Raising a lower bound with many small moment matrices: 7 electrons in 5 orbitals of F₂⁺ at 1.14 Å

F₂⁺, with its nuclei 1.14 Å apart along z. We keep 7 electrons in 5 localized ROHF/cc-pVDZ orbitals of the doublet, and freeze the other 10. Filled in the mean field: 1 = px(F1), 2 = πy(F1–F2), 3 = σ(F1–F2). Half filled: 4 = πy*(F1–F2). Empty: 5 = σ*(F1–F2).

Let a_p and b_p remove an up and a down electron from orbital p, and E_pq = a_p†a_q + b_p†b_q. Then H = Σ h_pq E_pq + ½ Σ (pq|rs) (E_pq E_rs − δ_qr E_ps) is defined by these rounded integrals, with h_pq = h_qp and (pq|rs) = (qp|rs) = (rs|pq). Any others are set to zero. That can drop small repulsion integrals. With that and the rounding, this H is only a model of the active space. Energies are in millihartree.
h11 = −5581, h22 = −5251, h33 = −6509, h44 = −5016, h55 = −4988, h24 = −440, h35 = −397
(11|11) = 988, (11|22) = 642, (11|33) = 727, (11|44) = 660, (11|55) = 708, (22|22) = 685, (22|33) = 731, (22|44) = 697, (22|55) = 699, (33|33) = 997, (33|44) = 720, (33|55) = 877, (44|44) = 725, (44|55) = 713, (55|55) = 839
(12|12) = 24, (13|13) = 42, (14|14) = 26, (15|15) = 37, (23|23) = 58, (24|24) = 276, (25|25) = 34, (34|34) = 26, (35|35) = 261, (45|45) = 39
(11|24) = 232, (11|35) = 217
(12|14) = 25, (13|15) = 36, (23|45) = 43, (24|35) = 214, (25|34) = 30

E₀ is the lowest energy of this finite-basis H for 7 electrons with total spin 1/2. ⟨H⟩ is linear in the moments γ_pq = ⟨E_pq⟩ and Γ(pq|rs) = ⟨E_pq E_rs⟩ − δ_qr γ_ps, the spin-free one- and two-electron reduced density matrices (RDMs). As H is real, we can take the state to be real, with γ_pq = γ_qp and Γ(pq|rs) = Γ(rs|pq) = Γ(qp|sr). Minimizing ⟨H⟩ over all values of the moments that meet a chosen set of necessary conditions is a semidefinite program, and gives a lower bound (the variational 2-RDM method, or bootstrap).

Our operators are the excitations E_pq, the triplet excitations M_pq = √6 b_p†a_q, the singlet pairs S_pq = b_q a_p + b_p a_q, the triplet pairs T_pq = √6 a_q a_p, the hole pairs S† and T†, and c_p = √2 a_p and c†. The square roots only clear fractions. Averaging a state over all directions of its spin leaves γ and Γ unchanged, so we always do so, for trial states too. Then γ and Γ determine the averages of our operators' products, through ⟨a_p†a_q⟩ = γ_pq/2, ⟨a_p†b_r†b_s a_q⟩ = [2Γ(pq|rs) + Γ(ps|rq)]/6 and ⟨a_p†a_r†a_s a_q⟩ = [Γ(pq|rs) − Γ(ps|rq)]/6, and the same with a and b exchanged.

The N-representability conditions that we impose are:
- Sum rules, two for the number of electrons and one for the total spin: Σ γ_pp = 7, Σ_r Γ(pq|rr) = 6γ_pq and Σ Γ(pq|qp) = −12.
- The square O†O has ⟨O†O⟩ ≥ 0 for every real combination O of the operators in a chosen basis, so that their moment matrix ⟨A†B⟩ is positive semidefinite. It has a block for each type of operator, and the constant 1 counts as type E. Complete blocks give the P (S, T), Q (S†, T†) and G (E, M) conditions.

For a cubic operator O, the three-body terms cancel in the anticommutator {O†, O} = O†O + OO†, which we take as its square. So ⟨{O†, O}⟩ ≥ 0 is one more condition on the same moments (Erdahl). Cubic operators in the basis get blocks of their own, with entries ⟨{A†, B}⟩. The blocks Ec and Ma hold the products E_pq c_r (spin 1/2) and M_pq a_r (spin 3/2), and if complete they give the T2 condition. Sc and Ta hold S_pq c_r (spin 1/2) and T_pq a_r (spin 3/2), and give T1. Not all are independent, as S_pq c_r + S_qr c_p + S_rp c_q = 0.

This H is small enough to diagonalize, so we do that first. To make a trial state, we take the main kets of the exact lowest state, and optimize and round their amplitudes. This trial state, which we don't normalize, gives an upper bound. In its kets, pq creates the singlet pair a_p†b_q† + a_q†b_p†, pp creates a_p†b_p†, and a lone p creates a_p†.
ψ = 200|11 22 33 4⟩ + 17|11 35 44 2⟩ − 16|11 22 55 4⟩ − 5|11 33 55 4⟩ − 5|22 33 55 4⟩ − 4|11 23 44 5⟩ + 2|33 44 55 2⟩
Its energy is U ≈ −25111.098, and its correlation energy, counted from its first ket, is 61. The orbitals hold 2.00, 1.98, 1.97, 1.02 and 0.03 electrons. By the gap we mean U minus the lower bound, and by a gain or loss a rise or fall of the lower bound. We also use E₀ to judge our progress and decide when to stop.

We start with every linear and quadratic operator in the basis. The bound is then −25114.36.

Small matrices are cheaper than large ones, so instead of enlarging that basis we now choose small sets of operators of one type, and require each set's own moment matrix to be positive semidefinite. Sets may overlap. A step can start a new set, extend one, or merge two, and its cost is the number of new entries below the diagonal. At each step we look for moves that would rule out the current minimizer, and shortlist them by cheap estimates that use ψ. We try each candidate by solving again, and keep the one that gains most for its cost. Those that we show or work through are picked afterwards: the best of each sort of move, and a random sample of the others. Choices are made before rounding, and ties or very near ties are broken arbitrarily. Gains, losses and computed bounds follow from the rounded gaps, so a very small gain or loss shows as zero. Moments, matrix entries, weights and other diagnostics are each rounded from unrounded values, so they can disagree in the last digits, or show as zero when small. Numbers are computed in floating point unless they are called proved. Proved bounds are rounded outwards, and the windows between them come from the printed numbers, as do percentages. By the minimizer we mean the optimal moments, taken near their analytic centre if they aren't unique.

Steps 1 to 7, showing only what we keep:
step | gap | choice | cost | gain
1 | 3.26 | start {M32a3, M52a5} | 1 | 0.78
2 | 2.479 | start {M32a5, M52a3} | 1 | 0.218
3 | 2.261 | start {E43c5, E45c3} | 1 | 0.145
4 | 2.116 | start {M23a5, M52a3} | 1 | 0.103
5 | 2.013 | add E23c3 to {E43c5, E45c3} | 2 | 0.107
6 | 1.906 | add E25c5 to {E23c3, E43c5, E45c3} | 3 | 0.135
7 | 1.771 | start {S11c2, S33c2, S44c2, S55c2} | 6 | 0.197

Step 8. The gap is 1.574. We try 19 candidates, and show 6.
The minimizer has Γ(55|55) = 0.0184 (0.0151 in ψ) and Γ(25|52) = −0.0311 (−0.0278 in ψ; coefficient 34 in ⟨H⟩, counting every term with this moment). For A = M53a5 and B = M22a3,
⟨{A†, A}⟩ = 3γ55 − Γ(33|55) − 2Γ(35|53) − 3Γ(55|55) = 0.0020
⟨{A†, B}⟩ = Γ(22|55) + 2Γ(25|52) = −0.0129, ⟨{B†, B}⟩ = 3γ22 − 3Γ(22|22) − Γ(22|33) − 2Γ(23|32) = 0.041
So O = A + 0.3B has ⟨{O†, O}⟩ = −0.0021, against 0.00020 in ψ.
candidate | a violated O | ⟨{O†, O}⟩ | in ψ | cost | gain
merge {M32a3, M52a5} and {M32a5, M52a3} | M32a5 + 0.1 M52a5 − 0.08 M52a3 | −0.00038 | 0.00064 | 4 | 0.006
add E43c3 to {E23c3, E25c5, E43c5, E45c3} | E23c3 − 0.4 E43c5 + 0.4 E45c3 + 0.07 E25c5 + 0.02 E43c3 | −0.00020 | 0.0030 | 4 | 0.004
add M43a5 to {M32a3, M52a5} | M32a3 + 0.7 M52a5 + 0.6 M43a5 | −0.0010 | 0.0015 | 2 | 0.043
add M32a3 to {M32a5, M52a3} | M32a5 − 0.1 M32a3 − 0.08 M52a3 | −0.00037 | 0.00042 | 2 | 0.004
add S55c4 to {S11c2, S33c2, S44c2, S55c2} | S55c2 + 0.08 S33c2 + 0.03 S11c2 + 0.02 S55c4 | −0.00068 | 0.0024 | 4 | 0.029
start {M22a3, M53a5} | M53a5 + 0.3 M22a3 | −0.0021 | 0.00020 | 1 | 0.025
We start {M22a3, M53a5}.

The dual solution is a certificate: it writes ⟨H⟩ as the bound plus nonnegative terms, such as weighted squares. A term's slack is its value in ψ, so the slacks add up to the gap and show where the bound, or ψ, falls short. In a tight certificate, an operator's square can therefore have a large weight only if the operator nearly annihilates ψ. A certificate's split into squares isn't unique, so squares that we quote in different places can come from different splits.

Step 9. The gap is 1.549. We try 20 candidates, and show 5.
Slack in each block or other part of the certificate, leaving out any that rounds to zero: E 1.06, S† 0.10, T† 0.16, Ec 0.12, Ma 0.04, Sc 0.07.
Terms with most slack, taking at most one from each block: the square of E35 + 0.26 E24 + 0.19 E42 + 0.64 + … with weight 764 has 1.02.
The minimizer has Γ(23|34) = −0.032 (0.000 in ψ; coefficient 0 in ⟨H⟩). For A = M32a3, B = M52a5 and C = M33a4,
⟨{A†, A}⟩ = 3γ33 − Γ(22|33) − 2Γ(23|32) − 3Γ(33|33) = 0.03969
⟨{A†, B}⟩ = −Γ(33|55) − 2Γ(35|53) = −0.05227, ⟨{B†, B}⟩ = 3γ55 − Γ(22|55) − 2Γ(25|52) − 3Γ(55|55) = 0.0688
⟨{A†, C}⟩ = 2Γ(23|34) + Γ(24|33) = −0.0054, ⟨{B†, C}⟩ = 0, ⟨{C†, C}⟩ = 3γ33 − 3Γ(33|33) − Γ(33|44) − 2Γ(34|43) = 0.058
So O = A + 0.76B + 0.1C has ⟨{O†, O}⟩ = −0.00052, against 0.00070 in ψ.
candidate | a violated O | ⟨{O†, O}⟩ | in ψ | cost | gain
add E55c2 to {E23c3, E25c5, E43c5, E45c3} | E23c3 − 0.4 E43c5 + 0.37 E45c3 + 0.08 E25c5 − 0.08 E55c2 | −0.00046 | 0.0021 | 4 | 0.022
add M33a4 to {M32a3, M52a5} | M32a3 + 0.76 M52a5 + 0.1 M33a4 | −0.00052 | 0.00070 | 2 | 0.007
add M43a5 to {M32a3, M52a5} | M32a3 + 0.7 M52a5 + 0.6 M43a5 | −0.0013 | 0.0015 | 2 | 0.047
start {M22a5, M23a4, M33a5} | M33a5 + 0.2 M22a5 − 0.1 M23a4 | −0.00090 | 0.00048 | 3 | 0.076
start {M22a5, M33a5} | M33a5 + 0.2 M22a5 | −0.00050 | 0.000018 | 1 | 0.050
We start {M22a5, M33a5}.

Step 10. The gap is 1.499. We try 20 candidates, and show 7.
The minimizer has Γ(24|33) = 0.06 (0.00 in ψ; coefficient 0 in ⟨H⟩) and Γ(33|55) = 0.0254 (0.0234 in ψ). For A = M32a5, B = M52a3 and C = M34a5,
⟨{A†, A}⟩ = 3γ33 − 2Γ(22|33) + Γ(22|55) − Γ(23|32) − Γ(25|52) − 2Γ(33|55) − Γ(35|53) = 0.0423
⟨{A†, B}⟩ = −3Γ(35|35) = 0.4894, ⟨{B†, B}⟩ = 3γ55 + Γ(22|33) − 2Γ(22|55) − Γ(23|32) − Γ(25|52) − 2Γ(33|55) − Γ(35|53) = 5.84
⟨{A†, C}⟩ = −Γ(23|34) − 2Γ(24|33) + Γ(24|55) − Γ(25|54) = −0.085, ⟨{B†, C}⟩ = 0, ⟨{C†, C}⟩ = 3γ33 − 2Γ(33|44) − 2Γ(33|55) − Γ(34|43) − Γ(35|53) + Γ(44|55) − Γ(45|54) = 2.94
So O = A − 0.08B + 0.03C has ⟨{O†, O}⟩ = −0.0011, against 0.0026 in ψ.
candidate | a violated O | ⟨{O†, O}⟩ | in ψ | cost | gain
add E55c2 to {E23c3, E25c5, E43c5, E45c3} | E23c3 − 0.4 E43c5 + 0.37 E45c3 − 0.1 E55c2 + 0.08 E25c5 | −0.00043 | 0.0021 | 4 | 0.022
add M43a5 to {M32a3, M52a5} | M32a3 + 0.7 M43a5 + 0.7 M52a5 | −0.0011 | 0.0020 | 2 | 0.010
add M34a5 to {M32a5, M52a3} | M32a5 − 0.08 M52a3 + 0.03 M34a5 | −0.0011 | 0.0026 | 2 | 0.010
add M23a4 to {M22a3, M53a5} | M53a5 + 0.3 M22a3 + 0.1 M23a4 | −0.00037 | 0.00062 | 2 | 0.007
add S55c4 to {S11c2, S33c2, S44c2, S55c2} | S55c2 + 0.08 S33c2 + 0.03 S11c2 + 0.03 S55c4 | −0.0026 | 0.0044 | 4 | 0.068
start {E23c5, E25c3, E32c5, E35c2} | E25c3 − 0.5 E23c5 + 0.4 E32c5 + 0.3 E35c2 | −0.0014 | 0.00055 | 6 | 0.040
start {S11c3, S24c5, S44c3, S55c3} | S55c3 − 0.5 S24c5 + 0.3 S44c3 + 0.03 S11c3 | −0.0042 | 0.0024 | 6 | 0.018
We add S55c4 to {S11c2, S33c2, S44c2, S55c2}.

Step 11. The gap is 1.431. We try 18 candidates, and show 6.
The minimizer has Γ(44|55) = 0.056 (0.052 in ψ). For A = M32a3, B = M43a5 and C = M52a5,
⟨{A†, A}⟩ = 3γ33 − Γ(22|33) − 2Γ(23|32) − 3Γ(33|33) = 0.0403
⟨{A†, B}⟩ = Γ(23|45) + 2Γ(25|43) = −0.00848, ⟨{B†, B}⟩ = 3γ44 − 2Γ(33|44) + Γ(33|55) − Γ(34|43) − Γ(35|53) − 2Γ(44|55) − Γ(45|54) = 0.0032
⟨{A†, C}⟩ = −Γ(33|55) − 2Γ(35|53) = −0.05188, ⟨{B†, C}⟩ = −2Γ(23|45) − Γ(25|43) = 0.0087, ⟨{C†, C}⟩ = 3γ55 − Γ(22|55) − 2Γ(25|52) − 3Γ(55|55) = 0.0677
So O = A + 0.7B + 0.7C has ⟨{O†, O}⟩ = −0.00094, against 0.0020 in ψ.
candidate | a violated O | ⟨{O†, O}⟩ | in ψ | cost | gain
add M43a5 to {M32a3, M52a5} | M32a3 + 0.7 M43a5 + 0.7 M52a5 | −0.00094 | 0.0020 | 2 | 0.008
add M42a5 to {M22a3, M53a5} | M53a5 + 0.25 M22a3 − 0.1 M42a5 | −0.00039 | 0.00061 | 2 | 0.023
add M23a4 to {M22a5, M33a5} | M33a5 + 0.2 M22a5 − 0.1 M23a4 | −0.00034 | 0.00048 | 2 | 0.026
start {E23c5, E25c3, E32c5, E35c2} | E25c3 − 0.5 E23c5 + 0.4 E32c5 + 0.3 E35c2 | −0.0014 | 0.00055 | 6 | 0.032
start {M22a3, M23a4, M44a5, M53a5} | M53a5 + 0.3 M22a3 + 0.1 M23a4 + 0.02 M44a5 | −0.0016 | 0.0019 | 6 | 0.003
start {M32a3, M33a4, M43a5, M52a5} | M32a3 + 0.7 M43a5 + 0.7 M52a5 + 0.1 M33a4 | −0.0020 | 0.0025 | 6 | 0.011
We add M23a4 to {M22a5, M33a5}.

Step 12. The gap is 1.405. We try 18 candidates, and show 5.
The minimizer has Γ(55|55) = 0.0176 (0.0151 in ψ) and Γ(25|52) = −0.0309 (−0.0278 in ψ; coefficient 34 in ⟨H⟩). For A = M53a5, B = M22a3 and C = M42a5,
⟨{A†, A}⟩ = 3γ55 − Γ(33|55) − 2Γ(35|53) − 3Γ(55|55) = 0.00349
⟨{A†, B}⟩ = Γ(22|55) + 2Γ(25|52) = −0.01216, ⟨{B†, B}⟩ = 3γ22 − 3Γ(22|22) − Γ(22|33) − 2Γ(23|32) = 0.0424
⟨{A†, C}⟩ = −2Γ(23|54) − Γ(24|53) = 0.0083, ⟨{B†, C}⟩ = −Γ(23|54) − 2Γ(24|53) = −0.0183, ⟨{C†, C}⟩ = 3γ44 − 2Γ(22|44) + Γ(22|55) − Γ(24|42) − Γ(25|52) − 2Γ(44|55) − Γ(45|54) = 0.056
So O = A + 0.26B − 0.06C has ⟨{O†, O}⟩ = −0.00019, against 0.00029 in ψ.
candidate | a violated O | ⟨{O†, O}⟩ | in ψ | cost | gain
add E55c2 to {E23c3, E25c5, E43c5, E45c3} | E23c3 + 0.5 E45c3 − 0.4 E43c5 + 0.07 E25c5 − 0.07 E55c2 | −0.00041 | 0.0023 | 4 | 0.013
add M11a2 to {M32a5, M52a3} | M11a2 | −0.00062 | 0 | 2 | 0.003
add M23a4 to {M22a3, M53a5} | M53a5 + 0.3 M22a3 + 0.1 M23a4 | −0.00061 | 0.00062 | 2 | 0.001
add M42a5 to {M22a3, M53a5} | M53a5 + 0.26 M22a3 − 0.06 M42a5 | −0.00019 | 0.00029 | 2 | 0.012
start {M11a2, M11a4} | M11a4 − 0.8 M11a2 | −0.0026 | 0 | 1 | 0.004
We add M42a5 to {M22a3, M53a5}.

Step 13. The gap is 1.393. We try 18 candidates, and show 7.
candidate | a violated O | ⟨{O†, O}⟩ | in ψ | cost | gain
add M11a4 to {M32a3, M52a5} | M11a4 | −0.00088 | 0 | 2 | 0.001
add M11a4 to {M32a5, M52a3} | M11a4 | −0.00088 | 0 | 2 | 0.001
add M32a4 to {M22a5, M23a4, M33a5} | M33a5 + 0.2 M22a5 − 0.07 M23a4 − 0.06 M32a4 | −0.00013 | 0.00030 | 3 | 0.010
add M43a4 to {M22a5, M23a4, M33a5} | M33a5 + 0.2 M22a5 + 0.02 M43a4 | −0.00065 | 0.0012 | 3 | 0.001
add M44a5 to {M22a3, M42a5, M53a5} | M53a5 + 0.3 M22a3 + 0.02 M44a5 | −0.00068 | 0.0014 | 3 | 0.001
add S34c5 to {S11c2, S33c2, S44c2, S55c2, S55c4} | S55c2 − 0.1 S34c5 + 0.086 S33c2 + 0.05 S44c2 + 0.03 S11c2 + 0.005 S55c4 | −0.00020 | 0.0015 | 5 | 0.010
start {M23a5, M32a5, M33a4, M54a5} | M23a5 + 0.3 M32a5 − 0.3 M54a5 + 0.26 M33a4 | −0.00051 | 0.00076 | 6 | 0.024
We start {M23a5, M32a5, M33a4, M54a5}.

Step 14. The gap is 1.369. We try 19 candidates, and show 4.
candidate | a violated O | ⟨{O†, O}⟩ | in ψ | cost | gain
merge {M32a5, M52a3} and {M23a5, M52a3} | M23a5 − M32a5 + 0.11 M52a3 | −0.0014 | 0.00044 | 1 | 0.007
add M23a5 to {M32a5, M52a3} | M23a5 − M32a5 + 0.11 M52a3 | −0.0014 | 0.00044 | 2 | 0.007
start {M11a2, M11a4} | M11a2 − M11a4 | −0.00063 | 0 | 1 | 0.000
start {S11c3, S24c5, S44c3, S55c3} | S55c3 − 0.5 S24c5 + 0.3 S44c3 + 0.03 S11c3 | −0.0016 | 0.0024 | 6 | 0.005
We merge {M32a5, M52a3} and {M23a5, M52a3}.

Step 15. The gap is 1.362. We try 18 candidates, and show 7.
The minimizer has γ55 = 0.0361 (0.0333 in ψ). For A = S55c3, B = S24c5, C = S44c3 and D = S11c3,
⟨{A†, A}⟩ = 8 − 4γ33 − 8γ55 + 4Γ(33|55) + 4Γ(55|55) = 0.0115
⟨{A†, B}⟩ = −2Γ(23|45) − 2Γ(25|43) = 0.0106, ⟨{B†, B}⟩ = 4 − 2γ22 − 2γ44 − 2γ55 + 2Γ(22|44) + Γ(22|55) + 2Γ(24|42) + Γ(44|55) = 0.0345
⟨{A†, C}⟩ = 4Γ(45|45) = −0.0047, ⟨{B†, C}⟩ = 2Γ(24|53) = 0.0301, ⟨{C†, C}⟩ = 8 − 4γ33 − 8γ44 + 4Γ(33|44) + 4Γ(44|44) = 0.076
⟨{A†, D}⟩ = 4Γ(15|15) = −0.227, ⟨{B†, D}⟩ = 0, ⟨{C†, D}⟩ = 4Γ(14|14) = −0.001, ⟨{D†, D}⟩ = 8 − 8γ11 − 4γ33 + 4Γ(11|11) + 4Γ(11|33) = 7.86
So O = A − 0.5B + 0.3C + 0.03D has ⟨{O†, O}⟩ = −0.0020, against 0.0024 in ψ.
candidate | a violated O | ⟨{O†, O}⟩ | in ψ | cost | gain
add M11a4 to {M32a3, M52a5} | M11a4 | −0.0012 | 0 | 2 | 0.005
add M11a4 to {M22a5, M23a4, M33a5} | M11a4 | −0.0012 | 0 | 3 | 0.005
add M23a4 to {M22a3, M42a5, M53a5} | M53a5 + 0.3 M22a3 + 0.1 M23a4 | −0.00058 | 0.00062 | 3 | 0.001
add M44a5 to {M22a3, M42a5, M53a5} | M53a5 + 0.3 M22a3 + 0.02 M44a5 | −0.00093 | 0.0014 | 3 | 0.001
add M11a2 to {M23a5, M32a5, M33a4, M54a5} | M11a2 | −0.00071 | 0 | 4 | 0.004
start {M11a2, M11a4} | M11a4 − 0.8 M11a2 | −0.0033 | 0 | 1 | 0.007
start {S11c3, S24c5, S44c3, S55c3} | S55c3 − 0.5 S24c5 + 0.3 S44c3 + 0.03 S11c3 | −0.0020 | 0.0024 | 6 | 0.007
We start {M11a2, M11a4}.

Step 16. The gap is 1.355. We try 18 candidates, and show 6.
The minimizer has Γ(55|55) = 0.0176 (0.0151 in ψ) and Γ(25|52) = −0.0309 (−0.0278 in ψ; coefficient 34 in ⟨H⟩). For A = M53a5, B = M22a3, C = M23a4 and D = M42a5,
⟨{A†, A}⟩ = 3γ55 − Γ(33|55) − 2Γ(35|53) − 3Γ(55|55) = 0.00351
⟨{A†, B}⟩ = Γ(22|55) + 2Γ(25|52) = −0.01185, ⟨{B†, B}⟩ = 3γ22 − 3Γ(22|22) − Γ(22|33) − 2Γ(23|32) = 0.0406
⟨{A†, C}⟩ = −Γ(24|55) − 2Γ(25|54) = −0.0052, ⟨{B†, C}⟩ = 3Γ(22|24) + Γ(23|34) − Γ(24|33) = −0.0017, ⟨{C†, C}⟩ = 3γ22 − 2Γ(22|33) − 2Γ(22|44) − Γ(23|32) − Γ(24|42) + Γ(33|44) − Γ(34|43) = 0.044
⟨{A†, D}⟩ = −2Γ(23|54) − Γ(24|53) = 0.0071, ⟨{B†, D}⟩ = −Γ(23|54) − 2Γ(24|53) = −0.019, ⟨{C†, D}⟩ = 0, ⟨{D†, D}⟩ = 3γ44 − 2Γ(22|44) + Γ(22|55) − Γ(24|42) − Γ(25|52) − 2Γ(44|55) − Γ(45|54) = 0.06
So O = A + 0.3B + 0.1C − 0.03D has ⟨{O†, O}⟩ = −0.00068, against 0.00075 in ψ.
candidate | a violated O | ⟨{O†, O}⟩ | in ψ | cost | gain
merge {M32a3, M52a5} and {M23a5, M32a5, M33a4, M54a5} | M32a3 + 0.7 M52a5 + 0.6 M23a5 + 0.6 M33a4 − 0.4 M54a5 + 0.3 M32a5 | −0.0024 | 0.0031 | 8 | 0.002
merge {M22a5, M23a4, M33a5} and {M22a3, M42a5, M53a5} | M53a5 + 0.3 M22a3 + 0.1 M23a4 − 0.03 M42a5 | −0.00068 | 0.00075 | 9 | 0.005
add E43c3 to {E23c3, E25c5, E43c5, E45c3} | E45c3 − 0.8 E43c5 + 0.5 E23c3 − 0.05 E43c3 | −0.0017 | 0.0088 | 4 | 0.001
add M32a4 to {M22a5, M23a4, M33a5} | M33a5 + 0.2 M22a5 − 0.06 M23a4 − 0.05 M32a4 | −0.00010 | 0.00022 | 3 | 0.008
add M42a4 to {M23a5, M32a5, M33a4, M54a5} | M23a5 + 0.33 M32a5 − 0.24 M54a5 + 0.23 M33a4 + 0.006 M42a4 | −0.00012 | 0.00064 | 4 | 0.001
start {S11c3, S24c5, S44c3, S55c3} | S55c3 − 0.5 S24c5 + 0.3 S44c3 + 0.03 S11c3 | −0.0025 | 0.0024 | 6 | 0.011
We add M32a4 to {M22a5, M23a4, M33a5}.

Step 17. The gap is 1.347. We try 18 candidates, and show 7.
candidate | a violated O | ⟨{O†, O}⟩ | in ψ | cost | gain
merge {M32a3, M52a5} and {M23a5, M32a5, M33a4, M54a5} | M32a3 + 0.7 M52a5 + 0.6 M23a5 + 0.6 M33a4 − 0.4 M54a5 + 0.3 M32a5 | −0.0026 | 0.0031 | 8 | 0.002
merge {M22a3, M42a5, M53a5} and {M22a5, M23a4, M32a4, M33a5} | M33a5 + 0.2 M22a5 − 0.1 M23a4 − 0.1 M32a4 − 0.1 M42a5 | −0.00056 | 0.0012 | 12 | 0.005
add E43c3 to {E23c3, E25c5, E43c5, E45c3} | E45c3 − 0.8 E43c5 + 0.5 E23c3 − 0.05 E43c3 | −0.0019 | 0.0088 | 4 | 0.001
add E55c2 to {E23c3, E25c5, E43c5, E45c3} | E23c3 + 0.6 E45c3 − 0.5 E43c5 + 0.06 E25c5 − 0.06 E55c2 | −0.00023 | 0.0031 | 4 | 0.004
add M42a4 to {M23a5, M32a5, M33a4, M54a5} | M23a5 + 0.33 M32a5 − 0.24 M54a5 + 0.23 M33a4 + 0.007 M42a4 | −0.00012 | 0.00068 | 4 | 0.001
start {M22a3, M23a4, M53a5} | M53a5 + 0.3 M22a3 + 0.1 M23a4 | −0.00069 | 0.00062 | 3 | 0.001
start {S11c3, S24c5, S44c3, S55c3} | S55c3 − 0.5 S24c5 + 0.3 S44c3 + 0.03 S11c3 | −0.0024 | 0.0024 | 6 | 0.010
We start {S11c3, S24c5, S44c3, S55c3}.

Step 18. The gap is 1.337. We try 18 candidates, and show 9.
The minimizer has Γ(23|34) = −0.013 (0.000 in ψ; coefficient 0 in ⟨H⟩) and Γ(33|55) = 0.0255 (0.0234 in ψ). For A = M33a5, B = M22a5, C = M42a5 and D = M23a4,
⟨{A†, A}⟩ = 3γ33 − 3Γ(33|33) − Γ(33|55) − 2Γ(35|53) = 0.00304
⟨{A†, B}⟩ = −Γ(22|33) − 2Γ(23|32) = −0.01376, ⟨{B†, B}⟩ = 3γ22 − 3Γ(22|22) − Γ(22|55) − 2Γ(25|52) = 0.0654
⟨{A†, C}⟩ = −2Γ(23|34) − Γ(24|33) = 0.00539, ⟨{B†, C}⟩ = 3γ24 − 3Γ(22|24) − 2Γ(24|55) − Γ(25|54) = −0.0050, ⟨{C†, C}⟩ = 3γ44 − 2Γ(22|44) + Γ(22|55) − Γ(24|42) − Γ(25|52) − 2Γ(44|55) − Γ(45|54) = 0.058
⟨{A†, D}⟩ = −2Γ(23|54) − Γ(24|53) = 0.0070, ⟨{B†, D}⟩ = Γ(23|54) − Γ(24|53) = −0.0262, ⟨{C†, D}⟩ = 0, ⟨{D†, D}⟩ = 3γ22 − 2Γ(22|33) − 2Γ(22|44) − Γ(23|32) − Γ(24|42) + Γ(33|44) − Γ(34|43) = 0.045
So O = A + 0.2B − 0.1C − 0.05D has ⟨{O†, O}⟩ = −0.00021, against 0.00070 in ψ.
candidate | a violated O | ⟨{O†, O}⟩ | in ψ | cost | gain
merge {M22a3, M42a5, M53a5} and {M22a5, M23a4, M32a4, M33a5} | M53a5 + 0.3 M22a3 + 0.2 M33a5 + 0.1 M22a5 + 0.1 M23a4 + 0.02 M32a4 | −0.00063 | 0.00056 | 12 | 0.006
add M23a4 to {M22a3, M42a5, M53a5} | M53a5 + 0.3 M22a3 + 0.1 M23a4 | −0.00042 | 0.00062 | 3 | 0.002
add M44a5 to {M22a3, M42a5, M53a5} | M53a5 + 0.3 M22a3 + 0.02 M44a5 | −0.00056 | 0.0014 | 3 | 0.001
add M42a4 to {M23a5, M32a5, M33a4, M54a5} | M23a5 + 0.36 M32a5 + 0.26 M33a4 − 0.24 M54a5 + 0.005 M42a4 | −0.000080 | 0.00061 | 4 | 0.001
add M53a4 to {M23a5, M32a5, M33a4, M54a5} | M23a5 + 0.35 M32a5 + 0.3 M33a4 − 0.27 M54a5 + 0.006 M53a4 | −0.000089 | 0.00073 | 4 | 0.002
add M42a5 to {M22a5, M23a4, M32a4, M33a5} | M33a5 + 0.2 M22a5 − 0.1 M42a5 − 0.05 M23a4 | −0.00021 | 0.00070 | 4 | 0.001
add S34c5 to {S11c2, S33c2, S44c2, S55c2, S55c4} | S55c2 − 0.09 S34c5 + 0.085 S33c2 + 0.04 S44c2 + 0.03 S11c2 + 0.01 S55c4 | −0.00013 | 0.0016 | 5 | 0.007
add S44c5 to {S11c3, S24c5, S44c3, S55c3} | S55c3 − 0.5 S24c5 + 0.2 S44c3 + 0.09 S44c5 + 0.03 S11c3 | −0.00051 | 0.0022 | 4 | 0.002
start {M22a3, M23a4, M53a5} | M53a5 + 0.3 M22a3 + 0.1 M23a4 | −0.00042 | 0.00062 | 3 | 0.001
We add S34c5 to {S11c2, S33c2, S44c2, S55c2, S55c4}.

Step 19. The gap is 1.330. We try 18 candidates, and show 5.
candidate | a violated O | ⟨{O†, O}⟩ | in ψ | cost | gain
merge {M23a5, M32a5, M33a4, M54a5} and {M23a5, M32a5, M52a3} | M23a5 + 0.2 M33a4 − 0.17 M54a5 + 0.03 M52a3 | −0.000059 | 0.00046 | 2 | 0.001
add M42a5 to {M22a5, M23a4, M32a4, M33a5} | M33a5 + 0.2 M22a5 − 0.1 M42a5 | −0.00016 | 0.00057 | 4 | 0.003
add S22c3 to {S11c3, S24c5, S44c3, S55c3} | S55c3 − 0.24 S24c5 + 0.13 S44c3 + 0.03 S11c3 + 0.014 S22c3 | −0.00028 | 0.0013 | 4 | 0.003
add S35c4 to {S11c2, S33c2, S34c5, S44c2, S55c2, S55c4} | S55c2 − 0.7 S34c5 − 0.38 S35c4 + 0.08 S33c2 + 0.03 S11c2 | −0.00051 | 0.0022 | 6 | 0.009
start {M22a3, M23a4, M53a5} | M53a5 + 0.3 M22a3 + 0.1 M23a4 | −0.00044 | 0.00062 | 3 | 0.003
We add S35c4 to {S11c2, S33c2, S34c5, S44c2, S55c2, S55c4}.

Step 20. The gap is 1.321. We try 18 candidates, and show 5.
The minimizer has γ55 = 0.0360 (0.0333 in ψ). For A = S55c3, B = S11c3, C = S44c3 and D = S22c3,
⟨{A†, A}⟩ = 8 − 4γ33 − 8γ55 + 4Γ(33|55) + 4Γ(55|55) = 0.01179
⟨{A†, B}⟩ = 4Γ(15|15) = −0.2299, ⟨{B†, B}⟩ = 8 − 8γ11 − 4γ33 + 4Γ(11|11) + 4Γ(11|33) = 7.86
⟨{A†, C}⟩ = 4Γ(45|45) = −0.0026, ⟨{B†, C}⟩ = 4Γ(14|14) = −0.001, ⟨{C†, C}⟩ = 8 − 4γ33 − 8γ44 + 4Γ(33|44) + 4Γ(44|44) = 0.08
⟨{A†, D}⟩ = 4Γ(25|25) = −0.2009, ⟨{B†, D}⟩ = 4Γ(12|12) = 0.006, ⟨{C†, D}⟩ = 4Γ(24|24) = −0.004, ⟨{D†, D}⟩ = 8 − 8γ22 − 4γ33 + 4Γ(22|22) + 4Γ(22|33) = 7.79
So O = A + 0.03B + 0.03C + 0.026D has ⟨{O†, O}⟩ = −0.00019, against 0.0011 in ψ.
candidate | a violated O | ⟨{O†, O}⟩ | in ψ | cost | gain
merge {M23a5, M32a5, M33a4, M54a5} and {M23a5, M32a5, M52a3} | M23a5 + 0.2 M33a4 − 0.18 M54a5 + 0.03 M52a3 | −0.00014 | 0.00046 | 2 | 0.008
add E52c5 to {E23c3, E25c5, E43c5, E45c3} | E45c3 − 0.6 E43c5 − 0.2 E52c5 − 0.05 E25c5 | −0.0011 | 0.0049 | 4 | 0.007
add M23a4 to {M22a3, M42a5, M53a5} | M53a5 + 0.3 M22a3 + 0.1 M23a4 | −0.00046 | 0.00062 | 3 | 0.009
add S22c3 to {S11c3, S24c5, S44c3, S55c3} | S55c3 − 0.2 S24c5 + 0.1 S44c3 + 0.03 S11c3 + 0.017 S22c3 | −0.00037 | 0.0012 | 4 | 0.005
start {E23c5, E25c3, E52c3} | E25c3 − 0.5 E23c5 + 0.03 E52c3 | −0.00088 | 0.00082 | 3 | 0.015
We start {E23c5, E25c3, E52c3}.

Step 21. The gap is 1.306. We try 19 candidates, and show 6.
The minimizer has Γ(23|34) = −0.015 (0.000 in ψ; coefficient 0 in ⟨H⟩) and Γ(25|52) = −0.0303 (−0.0278 in ψ; coefficient 34 in ⟨H⟩). For A = E25c3, B = E23c5, C = E43c5 and D = E52c3,
⟨{A†, A}⟩ = 2γ22 − Γ(22|33) + 2Γ(25|52) + Γ(33|55) = 0.00982
⟨{A†, B}⟩ = −γ22 − Γ(23|32) − Γ(25|52) + Γ(35|53) = 0.01430, ⟨{B†, B}⟩ = 2γ22 − Γ(22|55) + 2Γ(23|32) + Γ(33|55) = 0.0344
⟨{A†, C}⟩ = −γ24 − Γ(23|34) − Γ(25|54) = 0.0011, ⟨{B†, C}⟩ = 2γ24 + 2Γ(23|34) − Γ(24|55) = −0.0067, ⟨{C†, C}⟩ = 2γ44 + Γ(33|55) + 2Γ(34|43) − Γ(44|55) = 0.021
⟨{A†, D}⟩ = 2Γ(25|25) = −0.101, ⟨{B†, D}⟩ = −Γ(25|25) = 0.050, ⟨{C†, D}⟩ = −Γ(25|45) = −0.003, ⟨{D†, D}⟩ = 2γ55 + Γ(22|33) + 2Γ(25|52) − Γ(33|55) = 3.90
So O = A − 0.5B − 0.2C + 0.03D has ⟨{O†, O}⟩ = −0.00083, against 0.0015 in ψ.
candidate | a violated O | ⟨{O†, O}⟩ | in ψ | cost | gain
merge {M23a5, M32a5, M33a4, M54a5} and {M23a5, M32a5, M52a3} | M23a5 + 0.2 M33a4 − 0.16 M54a5 + 0.03 M52a3 | −0.000074 | 0.00046 | 2 | 0.004
add E43c5 to {E23c5, E25c3, E52c3} | E25c3 − 0.5 E23c5 − 0.2 E43c5 + 0.03 E52c3 | −0.00083 | 0.0015 | 3 | 0.008
add M23a4 to {M22a3, M42a5, M53a5} | M53a5 + 0.3 M22a3 + 0.1 M23a4 | −0.00045 | 0.00062 | 3 | 0.009
add S44c5 to {S11c3, S24c5, S44c3, S55c3} | S55c3 − 0.5 S24c5 + 0.2 S44c3 + 0.1 S44c5 + 0.03 S11c3 | −0.0015 | 0.0023 | 4 | 0.003
start {M22a3, M23a4, M53a5} | M53a5 + 0.3 M22a3 + 0.1 M23a4 | −0.00045 | 0.00062 | 3 | 0.009
start {M22a3, M44a5, M53a5} | M53a5 + 0.3 M22a3 + 0.02 M44a5 | −0.00067 | 0.0014 | 3 | 0.009
We add M23a4 to {M22a3, M42a5, M53a5}.

Step 22, showing only what we keep:
step | gap | choice | cost | gain
22 | 1.297 | add E53c2 to {E23c5, E25c3, E52c3} | 3 | 0.010

We stop here, because our limited search finds no candidate that gains much for its cost, though a wider one might. We end with 10 sets and 62 entries, for which the bound is −25112.385 and the gap is 1.287:
set | loss if removed
E23c3, E25c5, E43c5, E45c3 | 0.008
E23c5, E25c3, E52c3, E53c2 | 0.025
M32a3, M52a5 | 0.000
M23a5, M32a5, M33a4, M54a5 | 0.022
M23a5, M32a5, M52a3 | 0.029
M11a2, M11a4 | 0.018
M22a5, M23a4, M32a4, M33a5 | 0.018
M22a3, M23a4, M42a5, M53a5 | 0.061
S11c3, S24c5, S44c3, S55c3 | 0.010
S11c2, S33c2, S34c5, S35c4, S44c2, S55c2, S55c4 | 0.145
Merging all the sets of each type would take 203 entries and leave a gap of 1.270.

Completing every cubic block would leave a gap of 0.412.

The sum-of-squares certificate for the conditions that we chose, rounded to rational numbers and verified in exact arithmetic, proves E₀ ≥ −25112.386. These are some of its main squares:
weight | operator | slack
783 | E35 + 0.23 E24 + 0.19 E42 + 0.78 + … | 1.00
82 | M53a5 + 0.26 M22a3 + … | 0.01
76 | M23a5 + 0.33 M32a5 + 0.18 M33a4 − 0.18 M54a5 | 0.03
50 | S55c2 − 0.25 S34c5 − 0.13 S35c4 + 0.08 S33c2 + … | 0.07
28 | M23a5 − 0.84 M32a5 + 0.1 M52a3 | 0.01
22 | E25c3 − 0.48 E23c5 + 0.04 E52c3 + … | 0.01
To see why S55c2 and S33c2 go together, note that S55c2|11 22 55 4⟩ = S33c2|11 22 33 4⟩. These kets have amplitudes −16 and 200 in ψ, so they cancel in S55c2 + 0.08 S33c2. Its square averages to 0.0053 in ψ, against 0.055 for S55c2 alone.
Note that M32a5|11 22 55 4⟩ = −M52a3|11 22 33 4⟩. These kets have amplitudes −16 and 200 in ψ, so they cancel in M32a5 − 0.08 M52a3. Its square averages to 0 in ψ, against 0.037 for M32a5 alone.
Since E25c3 puts an electron into the nearly full πy(F1–F2), and its adjoint puts an electron into the nearly full σ(F1–F2), both nearly annihilate ψ, and its square averages to only 0.011 there.

With the trial state, we have proved −25112.386 ≤ E₀ ≤ −25111.097, a window of 1.289, or 2.1% of ψ's correlation energy. Our earlier diagonalization gave E₀ ≈ −25111.123, so the lower bound is off by 1.263 and the upper by 0.026.